Example 1. Bounds on the energy as C1–H5 changes: thioketene, in 6-31G

Thioketene (C₂H₂S, SMILES C=C=S, with its heavy atoms numbered from the left). Its nuclei are fixed at these points, in Å:
C1 −0.016 1.741 0
C2 −0.004 0.448 0
S 0.01 −1.109 0
H4 −0.937 2.296 0
H5 0.896 2.313 0
We keep 16 electrons in 28 localized RHF/6-31G orbitals, and freeze 14 core electrons. They are 8 filled, 6 empty valence and 14 outer. We vary C1–H5, and find the orbitals anew at each point.

At each point H is the Hamiltonian in those orbitals, defined by its integrals rounded to doubles, and E₀ is its lowest singlet energy, in this finite basis and not the continuum. Energies are in millihartree, measured from −474.28851 hartree. Hartree–Fock means the solution that our iterations reach, which need not be the lowest. Bounds are proved, rounding errors included, and other numbers are only computed. The bounds are rounded outwards, and the windows between them come from the printed numbers. A solve can stop short of its optimum, usually by under 0.1 millihartree, so two solves of the same program can differ slightly.

A lower bound L comes from a semidefinite program that writes H − L as a sum of squares, plus terms that vanish at this electron number and spin. The P, Q and G conditions supply the squares O†O in which O is a sum of terms a_p a_q (P), of terms a†_p a†_q (Q), or of terms a†_p a_q and a constant (G). The T2′ condition supplies (C + u)†(C + u) + (C + v)(C + v)†, whose three-body parts cancel. Here C is a sum of cubic terms a†_p a_q a_r, and u and v are sums of single annihilators. The T1 condition supplies C†C + CC† with C a sum of terms a_p a_q a_r. For a singlet, T1 and T2′ each split by the spin of C, into a doublet and a quartet part. The quartet part of T2′ has no u or v, so it is plain T2. The dual program minimizes the energy over one- and two-electron density matrices that give the vanishing terms a zero mean and no allowed square a negative one. No real state need have these relaxed density matrices. A square's mean is a quadratic form in its coefficients, so each condition says that this form's matrix has no negative eigenvalue. To write it, we normal-order the terms with respect to Hartree–Fock, and count distinct products of spin-orbital operators as orthonormal.

In the tables of lower bounds, each row adds its own conditions to P, Q and G. T2′ there means its doublet part. Some rows restrict the index triples pqr of C, but not u and v. Occupied means filled in Hartree–Fock, and outer orbitals are the empty ones beyond the valence shells. Before the bound comes the lowest eigenvalue of the added matrix at the relaxed density matrices of P, Q and G (in the last row, of T1 and the T2 quartet at those of T2′), in thousandths. A negative eigenvalue is a violation, and any above −0.05 is shown as 0. The charge is the net charge of H5, from intrinsic atomic orbitals (built on a minimal ANO-RCC basis), with each outer orbital counted on its own atom.

Upper bounds come from selected-CI trial states of up to about a million determinants. For each state we try two or more choices of orbitals and starting point, suggested by a rough solve with the whole T2′ doublet, and keep the most promising. The number in brackets after each upper bound is the state's second-order perturbation correction, which estimates how far the bound is from the truth, unless the search has missed a lower state. Where a second-order correction has too many terms to sum, we estimate it from a random sample of them. After the rough solve, each solve starts near the trial state's density matrices or from an earlier solution, so a relaxed value that hardly affects the lower bound can stay too close to the trial state's.

To gauge the correlation, we look at some of the strongest pair excitations, which move both electrons of a filled orbital i to an empty one a. Each couples to Hartree–Fock by K = (ia|ia) and lies Δ above it, so mixing in that one alone changes the energy by Δ/2 − √(Δ²/4 + K²). We also test some standard approximations, for the same H, against the bounds, and round them towards the bounds. The Hartree–Fock and coupled-cluster equations have several solutions, and we give the ones that our iterations reach. Our Hartree–Fock solution need not be the lowest, and the approximations' errors depend on it. A leading U means that the method starts from unrestricted Hartree–Fock. Such a method mixes spins, so it may describe a lower state of another spin. We seek an unrestricted Hartree–Fock solution from ten random starts, go on with the most promising, and give it wherever it converges to more than 0.1 below the restricted one. We discard a search that doesn't converge, even if it has already gone far lower.

At 1.08 Å.
Hartree–Fock gives 0.0.
Pair excitations: πz(C1–C2) → πz*(C1–C2) has K = 133 and Δ = 725, which give −23.6; π(C2–S) → π*(C2–S) has K = 111 and Δ = 719, which give −16.7.
Approximations: MP2 −231.8, CCSD −252.9, CCSD(T) −262.6.
The trial state has the natural occupations …, 1.92, 1.92, 0.09, 0.08, … and the charge 0.15, and gives E₀ ≤ −261.4 (−2.3).
conditions | T2′ triples | lowest eigenvalue | E₀ ≥ | window | relaxed charge
P, Q and G alone | 0 | – | −351.4 | 90.0 | 0.14
T1 | – | −14.3 | −327.7 | 66.3 | 0.14
T2′ with p empty and q and r occupied, or the reverse | 4480 | −29.0 | −318.1 | 56.7 | 0.14
T2′ with at most one outer index | 10976 | −43.7 | −279.0 | 17.6 | 0.15
T2′ in full | 21952 | −45.4 | −266.9 | 5.5 | 0.15
T2′, T1 and the T2 quartet | – | −0.3 | −266.9 | 5.5 | 0.15
Too high: MP2 by at least 29.6 and CCSD by at least 8.5. Between the bounds or within 0.1 of them: CCSD(T).

At 1.25 Å, where the nuclei that differ from the full geometry above are at H5 1.043 2.405 0.
Hartree–Fock gives 16.4.
Pair excitations: πz(C1–C2) → πz*(C1–C2) has K = 134 and Δ = 725, which give −24.0; σ(C1–H5) → σ*(C1–H5) has K = 156 and Δ = 1364, which give −17.6.
Approximations: MP2 −219.3, CCSD −241.3, CCSD(T) −251.4.
The trial state has the natural occupations …, 1.92, 1.92, 0.09, 0.09, … and the charge 0.13, and gives E₀ ≤ −250.1 (−2.6).
conditions | T2′ triples | lowest eigenvalue | E₀ ≥ | window | relaxed charge
P, Q and G alone | 0 | – | −342.0 | 91.9 | 0.12
T1 | – | −15.0 | −317.5 | 67.4 | 0.12
T2′ with p empty and q and r occupied, or the reverse | 4480 | −30.4 | −308.9 | 58.8 | 0.12
T2′ with at most one outer index | 10976 | −46.6 | −267.9 | 17.8 | 0.12
T2′ in full | 21952 | −48.2 | −255.8 | 5.7 | 0.13
T2′, T1 and the T2 quartet | – | −0.3 | −255.8 | 5.7 | 0.13
Too high: MP2 by at least 30.8 and CCSD by at least 8.8. Between the bounds or within 0.1 of them: CCSD(T).

At 1.55 Å, where the nuclei that differ from the full geometry above are at H5 1.297 2.565 0.
Hartree–Fock gives 75.1, and unrestricted 74.2 with ⟨S²⟩ = 0.30.
Pair excitations: σ(C1–H5) → σ*(C1–H5) has K = 157 and Δ = 903, which give −26.5; πz(C1–C2) → πz*(C1–C2) has K = 134 and Δ = 725, which give −24.0.
Approximations: MP2 −168.3, CCSD −193.1, CCSD(T) −204.3, UMP2 −152.0, UCCSD −192.4, UCCSD(T) −203.3.
The trial state has the natural occupations …, 1.91, 1.91, 0.10, 0.09, … and the charge 0.09, and gives E₀ ≤ −202.7 (−2.9).
conditions | T2′ triples | lowest eigenvalue | E₀ ≥ | window | relaxed charge
P, Q and G alone | 0 | – | −299.0 | 96.3 | 0.08
T1 | – | −16.6 | −273.1 | 70.4 | 0.08
T2′ with p empty and q and r occupied, or the reverse | 4480 | −32.1 | −267.9 | 65.2 | 0.06
T2′ with at most one outer index | 10976 | −51.8 | −221.4 | 18.7 | 0.09
T2′ in full | 21952 | −53.3 | −209.3 | 6.6 | 0.09
T2′, T1 and the T2 quartet | – | −0.4 | −209.3 | 6.6 | 0.09
Too high: MP2 by at least 34.4, CCSD by at least 9.6, UMP2 by at least 50.7 and UCCSD by at least 10.3. Between the bounds or within 0.1 of them: CCSD(T) and UCCSD(T).

At 1.85 Å, where the nuclei that differ from the full geometry above are at H5 1.551 2.725 0.
Hartree–Fock gives 135.6, and unrestricted 113.0 with ⟨S²⟩ = 1.01.
Pair excitations: σ(C1–H5) → σ*(C1–H5) has K = 158 and Δ = 631, which give −37.4; πz(C1–C2) → πz*(C1–C2) has K = 135 and Δ = 724, which give −24.4.
Approximations: MP2 −117.2, CCSD −147.4, CCSD(T) −160.5, UMP2 −83.0, UCCSD −142.6, UCCSD(T) −154.9.
The trial state has the natural occupations …, 1.91, 1.83, 0.17, 0.09, … and the charge 0.05, and gives E₀ ≤ −158.5 (−3.2).
conditions | T2′ triples | lowest eigenvalue | E₀ ≥ | window | relaxed charge
P, Q and G alone | 0 | – | −259.9 | 101.4 | 0.03
T1 | – | −20.8 | −233.0 | 74.5 | 0.04
T2′ with p empty and q and r occupied, or the reverse | 4480 | −32.0 | −233.8 | 75.3 | 0.01
T2′ with at most one outer index | 10976 | −57.3 | −178.4 | 19.9 | 0.05
T2′ in full | 21952 | −58.7 | −166.2 | 7.7 | 0.05
T2′, T1 and the T2 quartet | – | −0.5 | −166.2 | 7.7 | 0.05
Too high: MP2 by at least 41.3, CCSD by at least 11.1, UMP2 by at least 75.5, UCCSD by at least 15.9 and UCCSD(T) by at least 3.6. Between the bounds or within 0.1 of them: CCSD(T).

At 2.25 Å, where the nuclei that differ from the full geometry above are at H5 1.89 2.937 0.
Hartree–Fock gives 202.3, and unrestricted 129.4 with ⟨S²⟩ = 1.35.
Pair excitations: σ(C1–H5) → σ*(C1–H5) has K = 160 and Δ = 425, which give −53.5; πz(C1–C2) → πz*(C1–C2) has K = 135 and Δ = 723, which give −24.4.
Approximations: MP2 −66.1, CCSD −107.0, CCSD(T) −125.1, UMP2 −55.8, UCCSD −104.1, UCCSD(T) −114.5.
The trial state has the natural occupations …, 1.91, 1.63, 0.37, 0.10, … and the charge 0.02, and gives E₀ ≤ −121.4 (−3.7).
conditions | T2′ triples | lowest eigenvalue | E₀ ≥ | window | relaxed charge
P, Q and G alone | 0 | – | −231.0 | 109.6 | −0.01
T1 | – | −27.0 | −202.2 | 80.8 | 0.00
T2′ with p empty and q and r occupied, or the reverse | 4480 | −29.3 | −211.3 | 89.9 | −0.01
T2′ with at most one outer index | 10976 | −65.7 | −143.4 | 22.0 | 0.01
T2′ in full | 21952 | −67.3 | −130.8 | 9.4 | 0.01
T2′, T1 and the T2 quartet | – | −0.9 | −130.7 | 9.3 | 0.01
Too high: MP2 by at least 55.3, CCSD by at least 14.4, UMP2 by at least 65.6, UCCSD by at least 17.3 and UCCSD(T) by at least 6.9. Between the bounds or within 0.1 of them: CCSD(T).

At 2.75 Å, where the nuclei that differ from the full geometry above are at H5 2.313 3.203 0.
Hartree–Fock gives 262.3, and unrestricted 133.9 with ⟨S²⟩ = 1.45.
Pair excitations: σ(C1–H5) → σ*(C1–H5) has K = 164 and Δ = 297, which give −72.7; πz(C1–C2) → πz*(C1–C2) has K = 135 and Δ = 723, which give −24.4.
Approximations: MP2 −30.4, CCSD −84.8, CCSD(T) −112.5, UMP2 −48.6, UCCSD −92.9, UCCSD(T) −101.6.
The trial state has the natural occupations …, 1.90, 1.36, 0.64, 0.10, … and the charge 0.00, and gives E₀ ≤ −103.0 (−4.3).
conditions | T2′ triples | lowest eigenvalue | E₀ ≥ | window | relaxed charge
P, Q and G alone | 0 | – | −219.2 | 116.2 | −0.01
T1 | – | −26.5 | −190.8 | 87.8 | −0.01
T2′ with p empty and q and r occupied, or the reverse | 4480 | −25.5 | −202.9 | 99.9 | −0.01
T2′ with at most one outer index | 10976 | −70.0 | −130.1 | 27.1 | −0.01
T2′ in full | 21952 | −72.1 | −117.0 | 14.0 | −0.01
T2′, T1 and the T2 quartet | – | −3.6 | −116.3 | 13.3 | −0.01
Too high: MP2 by at least 72.6, CCSD by at least 18.2, UMP2 by at least 54.4, UCCSD by at least 10.1 and UCCSD(T) by at least 1.4. Between the bounds or within 0.1 of them: CCSD(T).

The best bounds put the energy relative to 1.08 Å in these intervals.
point | at least | at most
1.25 Å | 5.6 | 16.8
1.55 Å | 52.1 | 64.2
1.85 Å | 95.2 | 108.4
2.25 Å | 130.7 | 145.5
2.75 Å | 145.1 | 163.9
They prove that 1.08 Å is the lowest of these points.

Example 2. Bounds on the energy as P–H6 and P–H7 change: methylphosphine, in 6-31G

The definitions and methods carry over from above, with every symbol now referring to this example.

Methylphosphine (CH₅P, SMILES CP). Its nuclei are fixed at these points, in Å:
C 1.183 −0.02 0
P −0.666 0.124 0
H3 1.573 0.483 0.883
H4 1.505 −1.059 0
H5 1.573 0.483 −0.883
H6 −0.881 −0.822 1.003
H7 −0.881 −0.822 −1.003
We keep 14 electrons in 26 localized RHF/6-31G orbitals, and freeze 12 core electrons. They are 7 filled, 6 empty valence and 13 outer. We vary P–H6 and P–H7, and find the orbitals anew at each point.

Energies are in millihartree, measured from −381.41948 hartree.

Our Hartree–Fock solution need not be the lowest, and the approximations' errors depend on it.

At 1.39 Å.
Hartree–Fock gives 0.0.
Pair excitations: σ(C–H3) → σ*(C–H3) has K = 157 and Δ = 1688, which give −14.5; σ(C–H4) → σ*(C–H4) has K = 157 and Δ = 1698, which give −14.4.
Approximations: MP2 −153.2, CCSD −184.7, CCSD(T) −187.8.
The trial state has the natural occupations …, 1.96, 1.96, 0.04, 0.04, …, and gives E₀ ≤ −187.2 (−1.0).
conditions | T2′ triples | lowest eigenvalue | E₀ ≥ | window
P, Q and G alone | 0 | – | −244.6 | 57.4
T1 | – | −11.9 | −226.6 | 39.4
T2′ with at least two indices occupied | 3136 | −25.5 | −210.7 | 23.5
T2′ in full | 17576 | −31.1 | −189.7 | 2.5
T2′, T1 and the T2 quartet | – | 0 | −189.7 | 2.5
Too high: MP2 by at least 34.0 and CCSD by at least 2.5. Between the bounds or within 0.1 of them: CCSD(T).

At 1.65 Å, where the nuclei that differ from the full geometry above are at H6 −0.92 −0.995 1.186; H7 −0.92 −0.995 −1.186.
Hartree–Fock gives 24.4.
Pair excitations: σ(P–H6) → σ*(P–H6) has K = 135 and Δ = 938, which give −19.0; σ(C–H4) → σ*(C–H4) has K = 157 and Δ = 1697, which give −14.4.
Approximations: MP2 −136.3, CCSD −172.4, CCSD(T) −175.9.
The trial state has the natural occupations …, 1.94, 1.94, 0.06, 0.05, …, and gives E₀ ≤ −175.3 (−1.2).
conditions | T2′ triples | lowest eigenvalue | E₀ ≥ | window
P, Q and G alone | 0 | – | −234.7 | 59.4
T1 | – | −13.0 | −216.3 | 41.0
T2′ with at least two indices occupied | 3136 | −26.6 | −200.9 | 25.6
T2′ in full | 17576 | −33.6 | −178.1 | 2.8
T2′, T1 and the T2 quartet | – | 0 | −178.1 | 2.8
Too high: MP2 by at least 39.0 and CCSD by at least 2.9. Between the bounds or within 0.1 of them: CCSD(T).

At 1.95 Å, where the nuclei that differ from the full geometry above are at H6 −0.966 −1.198 1.401; H7 −0.966 −1.198 −1.401.
Hartree–Fock gives 97.2, and unrestricted 94.0 with ⟨S²⟩ = 0.44.
Pair excitations: σ(P–H6) → σ*(P–H6) has K = 137 and Δ = 640, which give −28.1; σ(C–H4) → σ*(C–H4) has K = 157 and Δ = 1695, which give −14.4.
Approximations: MP2 −73.9, CCSD −119.0, CCSD(T) −123.5, UMP2 −60.1, UCCSD −118.2, UCCSD(T) −122.8.
The trial state has the natural occupations …, 1.89, 1.89, 0.11, 0.11, …, and gives E₀ ≤ −122.8 (−1.3).
conditions | T2′ triples | lowest eigenvalue | E₀ ≥ | window
P, Q and G alone | 0 | – | −184.6 | 61.8
T1 | – | −14.4 | −166.0 | 43.2
T2′ with at least two indices occupied | 3136 | −27.8 | −152.1 | 29.3
T2′ in full | 17576 | −36.9 | −126.1 | 3.3
T2′, T1 and the T2 quartet | – | 0 | −126.1 | 3.3
Too high: MP2 by at least 48.9, CCSD by at least 3.8, UMP2 by at least 62.7 and UCCSD by at least 4.6. Between the bounds or within 0.1 of them: CCSD(T) and UCCSD(T).

At 2.35 Å, where the nuclei that differ from the full geometry above are at H6 −1.028 −1.47 1.689; H7 −1.028 −1.47 −1.689.
Hartree–Fock gives 202.5, and unrestricted 135.6 with ⟨S²⟩ = 1.50.
Pair excitations: σ(P–H7) → σ*(P–H7) has K = 141 and Δ = 403, which give −44.4; σ(C–H4) → σ*(C–H4) has K = 156 and Δ = 1694, which give −14.2.
Approximations: MP2 12.8, CCSD −50.9, CCSD(T) −58.1, UMP2 7.8, UCCSD −46.2, UCCSD(T) −52.2.
The trial state has the natural occupations …, 1.76, 1.76, 0.24, 0.24, …, and gives E₀ ≤ −56.5 (−1.7).
conditions | T2′ triples | lowest eigenvalue | E₀ ≥ | window
P, Q and G alone | 0 | – | −121.7 | 65.2
T1 | – | −20.2 | −102.8 | 46.3
T2′ with at least two indices occupied | 3136 | −30.5 | −91.8 | 35.3
T2′ in full | 17576 | −47.7 | −60.8 | 4.3
T2′, T1 and the T2 quartet | – | −0.2 | −60.8 | 4.3
Too high: MP2 by at least 69.3, CCSD by at least 5.6, UMP2 by at least 64.3, UCCSD by at least 10.3 and UCCSD(T) by at least 4.3. Between the bounds or within 0.1 of them: CCSD(T).

At 2.85 Å, where the nuclei that differ from the full geometry above are at H6 −1.106 −1.809 2.048; H7 −1.106 −1.809 −2.048.
Hartree–Fock gives 314.5, and unrestricted 147.8 with ⟨S²⟩ = 1.88.
Pair excitations: σ(P–H7) → σ*(P–H7) has K = 150 and Δ = 244, which give −71.3; σ(C–H4) → σ*(C–H4) has K = 156 and Δ = 1694, which give −14.2.
Approximations: MP2 91.6, CCSD −5.8, CCSD(T) −20.6, UMP2 26.5, UCCSD −2.6, UCCSD(T) −6.8.
The trial state has the natural occupations …, 1.49, 1.49, 0.51, 0.50, …, and gives E₀ ≤ −9.9 (−2.3).
conditions | T2′ triples | lowest eigenvalue | E₀ ≥ | window
P, Q and G alone | 0 | – | −76.9 | 67.0
T1 | – | −38.8 | −58.2 | 48.3
T2′ with at least two indices occupied | 3136 | −45.5 | −50.6 | 40.7
T2′ in full | 17576 | −88.0 | −15.6 | 5.7
T2′, T1 and the T2 quartet | – | −0.2 | −15.6 | 5.7
Too low: CCSD(T) by at least 5.0. Too high: MP2 by at least 101.5, CCSD by at least 4.1, UMP2 by at least 36.4, UCCSD by at least 7.3 and UCCSD(T) by at least 3.1.

At 3.45 Å, where the nuclei that differ from the full geometry above are at H6 −1.198 −2.215 2.479; H7 −1.198 −2.215 −2.479.
Hartree–Fock gives 412.6, and unrestricted 150.5 with ⟨S²⟩ = 1.99.
Pair excitations: σ(P–H7) → σ*(P–H7) has K = 164 and Δ = 147, which give −106.2; σ(C–H4) → σ*(C–H4) has K = 155 and Δ = 1696, which give −14.0.
Approximations: MP2 132.7, CCSD −3.0, CCSD(T) −34.4, UMP2 30.8, UCCSD 7.6, UCCSD(T) 4.9.
The trial state has the natural occupations …, 1.21, 1.20, 0.80, 0.79, …, and gives E₀ ≤ 5.6 (−2.4).
conditions | T2′ triples | lowest eigenvalue | E₀ ≥ | window
P, Q and G alone | 0 | – | −57.8 | 63.4
T1 | – | −55.9 | −40.8 | 46.4
T2′ with at least two indices occupied | 3136 | −54.7 | −34.8 | 40.4
T2′ in full | 17576 | −126.9 | 0.2 | 5.4
T2′, T1 and the T2 quartet | – | −0.3 | 0.2 | 5.4
Too low: CCSD by at least 3.2 and CCSD(T) by at least 34.6. Too high: MP2 by at least 127.1, UMP2 by at least 25.2 and UCCSD by at least 2.0. Between the bounds or within 0.1 of them: UCCSD(T).

The best bounds put the energy relative to 1.39 Å in these intervals.
point | at least | at most
1.65 Å | 9.1 | 14.4
1.95 Å | 61.1 | 66.9
2.35 Å | 126.4 | 133.2
2.85 Å | 171.6 | 179.8
3.45 Å | 187.4 | 195.3
They prove that 1.39 Å is the lowest of these points.

Example 3. Bounds on the energy as C–B changes: methylborane, in 6-31G

The definitions and methods carry over from above, with every symbol now referring to this example.

Methylborane (CH₅B, SMILES CB). Its nuclei are fixed at these points, in Å:
C 0.683 0.01 0
B −0.882 0.014 0
H3 1.13 0.461 0.883
H4 0.999 −1.036 0
H5 1.13 0.461 −0.883
H6 −1.472 −0.006 1.01
H7 −1.472 −0.006 −1.01
We keep 12 electrons in 26 localized RHF/6-31G orbitals, and freeze 4 core electrons. They are 6 filled, 7 empty valence and 13 outer. We vary C–B, and find the orbitals anew at each point.

Energies are in millihartree, measured from −65.41599 hartree.

In the tables of lower bounds, each row adds its own conditions to P, Q and G. Before the bound comes the lowest eigenvalue of the added matrix at the relaxed density matrices of P, Q and G, in thousandths.

Our Hartree–Fock solution need not be the lowest, and the approximations' errors depend on it.

At 1.56 Å.
Hartree–Fock gives 0.0.
Pair excitations: σ(C–H5) → σ*(C–H5) has K = 157 and Δ = 1696, which give −14.4; σ(C–H4) → σ*(C–H4) has K = 155 and Δ = 1672, which give −14.2.
Approximations: MP2 −142.8, CCSD −171.0, CCSD(T) −174.0.
The trial state has the natural occupations …, 1.97, 1.96, 0.02, 0.02, …, and gives E₀ ≤ −173.8 (−0.79).
conditions | T2′ triples | lowest eigenvalue | E₀ ≥ | window
P, Q and G alone | 0 | – | −222.9 | 49.1
T1 | – | −10.0 | −209.8 | 36.0
T2′ with p empty and q and r occupied, or the reverse | 3120 | −19.1 | −199.2 | 25.4
T2′ with q and r occupied | 936 | −13.5 | −200.5 | 26.7
T2′ in full | 17576 | −30.8 | −175.9 | 2.1
Too high: MP2 by at least 31.0 and CCSD by at least 2.8. Between the bounds or within 0.1 of them: CCSD(T).

At 1.75 Å, where the nuclei that differ from the full geometry above are at B −1.067 0.015 0; H6 −1.658 −0.004 1.01; H7 −1.658 −0.004 −1.01.
Hartree–Fock gives 11.5.
Pair excitations: σ(C–H3) → σ*(C–H3) has K = 157 and Δ = 1696, which give −14.4; σ(C–H4) → σ*(C–H4) has K = 155 and Δ = 1672, which give −14.2.
Approximations: MP2 −133.0, CCSD −162.1, CCSD(T) −165.3.
The trial state has the natural occupations …, 1.97, 1.96, 0.03, 0.02, …, and gives E₀ ≤ −165.2 (−0.70).
conditions | T2′ triples | lowest eigenvalue | E₀ ≥ | window
P, Q and G alone | 0 | – | −213.0 | 47.8
T1 | – | −10.3 | −200.1 | 34.9
T2′ with p empty and q and r occupied, or the reverse | 3120 | −19.7 | −190.6 | 25.4
T2′ with q and r occupied | 936 | −15.4 | −191.9 | 26.7
T2′ in full | 17576 | −31.9 | −167.2 | 2.0
Too high: MP2 by at least 32.2 and CCSD by at least 3.1. Between the bounds or within 0.1 of them: CCSD(T).

At 2.05 Å, where the nuclei that differ from the full geometry above are at B −1.367 0.016 0; H6 −1.957 −0.004 1.01; H7 −1.957 −0.004 −1.01.
Hartree–Fock gives 55.9.
Pair excitations: σ(C–B) → σ*(C–B) has K = 136 and Δ = 892, which give −20.3; σ(C–H4) → σ*(C–H4) has K = 156 and Δ = 1676, which give −14.4.
Approximations: MP2 −92.2, CCSD −123.3, CCSD(T) −127.1.
The trial state has the natural occupations …, 1.97, 1.93, 0.06, 0.02, …, and gives E₀ ≤ −127.2 (−0.61).
conditions | T2′ triples | lowest eigenvalue | E₀ ≥ | window
P, Q and G alone | 0 | – | −173.6 | 46.4
T1 | – | −10.8 | −161.4 | 34.2
T2′ with p empty and q and r occupied, or the reverse | 3120 | −19.2 | −153.5 | 26.3
T2′ with q and r occupied | 936 | −16.9 | −155.2 | 28.0
T2′ in full | 17576 | −32.1 | −129.2 | 2.0
Too high: MP2 by at least 35.0, CCSD by at least 3.9 and CCSD(T) by at least 0.1.

At 2.35 Å, where the nuclei that differ from the full geometry above are at B −1.667 0.016 0; H6 −2.257 −0.003 1.01; H7 −2.257 −0.003 −1.01.
Hartree–Fock gives 105.5, and unrestricted 104.9 with ⟨S²⟩ = 0.13.
Pair excitations: σ(C–B) → σ*(C–B) has K = 139 and Δ = 629, which give −29.3; σ(C–H4) → σ*(C–H4) has K = 157 and Δ = 1678, which give −14.6.
Approximations: MP2 −47.2, CCSD −81.5, CCSD(T) −86.1, UMP2 −41.0, UCCSD −81.4, UCCSD(T) −85.9.
The trial state has the natural occupations …, 1.97, 1.89, 0.10, 0.03, …, and gives E₀ ≤ −86.5 (−0.56).
conditions | T2′ triples | lowest eigenvalue | E₀ ≥ | window
P, Q and G alone | 0 | – | −132.3 | 45.8
T1 | – | −11.4 | −120.5 | 34.0
T2′ with p empty and q and r occupied, or the reverse | 3120 | −17.7 | −114.8 | 28.3
T2′ with q and r occupied | 936 | −17.3 | −116.6 | 30.1
T2′ in full | 17576 | −31.6 | −88.4 | 1.9
Too high: MP2 by at least 39.3, CCSD by at least 5.0, CCSD(T) by at least 0.4, UMP2 by at least 45.5, UCCSD by at least 5.1 and UCCSD(T) by at least 0.6.

At 2.75 Å, where the nuclei that differ from the full geometry above are at B −2.067 0.018 0; H6 −2.657 −0.002 1.01; H7 −2.657 −0.002 −1.01.
Hartree–Fock gives 165.3, and unrestricted 136.3 with ⟨S²⟩ = 0.72.
Pair excitations: σ(C–B) → σ*(C–B) has K = 143 and Δ = 419, which give −44.2; σ(C–H4) → σ*(C–H4) has K = 157 and Δ = 1680, which give −14.5.
Approximations: MP2 3.8, CCSD −36.6, CCSD(T) −43.4, UMP2 13.2, UCCSD −35.6, UCCSD(T) −41.3.
The trial state has the natural occupations …, 1.97, 1.78, 0.21, 0.03, …, and gives E₀ ≤ −44.0 (−0.54).
conditions | T2′ triples | lowest eigenvalue | E₀ ≥ | window
P, Q and G alone | 0 | – | −89.5 | 45.5
T1 | – | −13.1 | −78.0 | 34.0
T2′ with p empty and q and r occupied, or the reverse | 3120 | −16.0 | −75.8 | 31.8
T2′ with q and r occupied | 936 | −16.2 | −77.0 | 33.0
T2′ in full | 17576 | −30.9 | −46.0 | 2.0
Too high: MP2 by at least 47.8, CCSD by at least 7.4, CCSD(T) by at least 0.6, UMP2 by at least 57.2, UCCSD by at least 8.4 and UCCSD(T) by at least 2.7.

At 3.30 Å, where the nuclei that differ from the full geometry above are at B −2.617 0.018 0; H6 −3.207 −0.001 1.01; H7 −3.207 −0.001 −1.01.
Hartree–Fock gives 230.1, and unrestricted 146.4 with ⟨S²⟩ = 0.94.
Pair excitations: σ(C–B) → σ*(C–B) has K = 153 and Δ = 265, which give −69.9; σ(C–H4) → σ*(C–H4) has K = 157 and Δ = 1681, which give −14.5.
Approximations: MP2 51.2, CCSD −0.9, CCSD(T) −13.2, UMP2 30.3, UCCSD −4.6, UCCSD(T) −7.9.
The trial state has the natural occupations …, 1.97, 1.51, 0.47, 0.03, …, and gives E₀ ≤ −13.0 (−0.38).
conditions | T2′ triples | lowest eigenvalue | E₀ ≥ | window
P, Q and G alone | 0 | – | −57.2 | 44.2
T1 | – | −11.6 | −46.2 | 33.2
T2′ with p empty and q and r occupied, or the reverse | 3120 | −12.8 | −48.0 | 35.0
T2′ with q and r occupied | 936 | −10.0 | −48.2 | 35.2
T2′ in full | 17576 | −29.1 | −14.9 | 1.9
Too high: MP2 by at least 64.2, CCSD by at least 12.1, UMP2 by at least 43.3, UCCSD by at least 8.4 and UCCSD(T) by at least 5.1. Between the bounds or within 0.1 of them: CCSD(T).

The best bounds put the energy relative to 1.56 Å in these intervals.
point | at least | at most
1.75 Å | 6.6 | 10.7
2.05 Å | 44.6 | 48.7
2.35 Å | 85.4 | 89.4
2.75 Å | 127.8 | 131.9
3.30 Å | 158.9 | 162.9
They prove that 1.56 Å is the lowest of these points.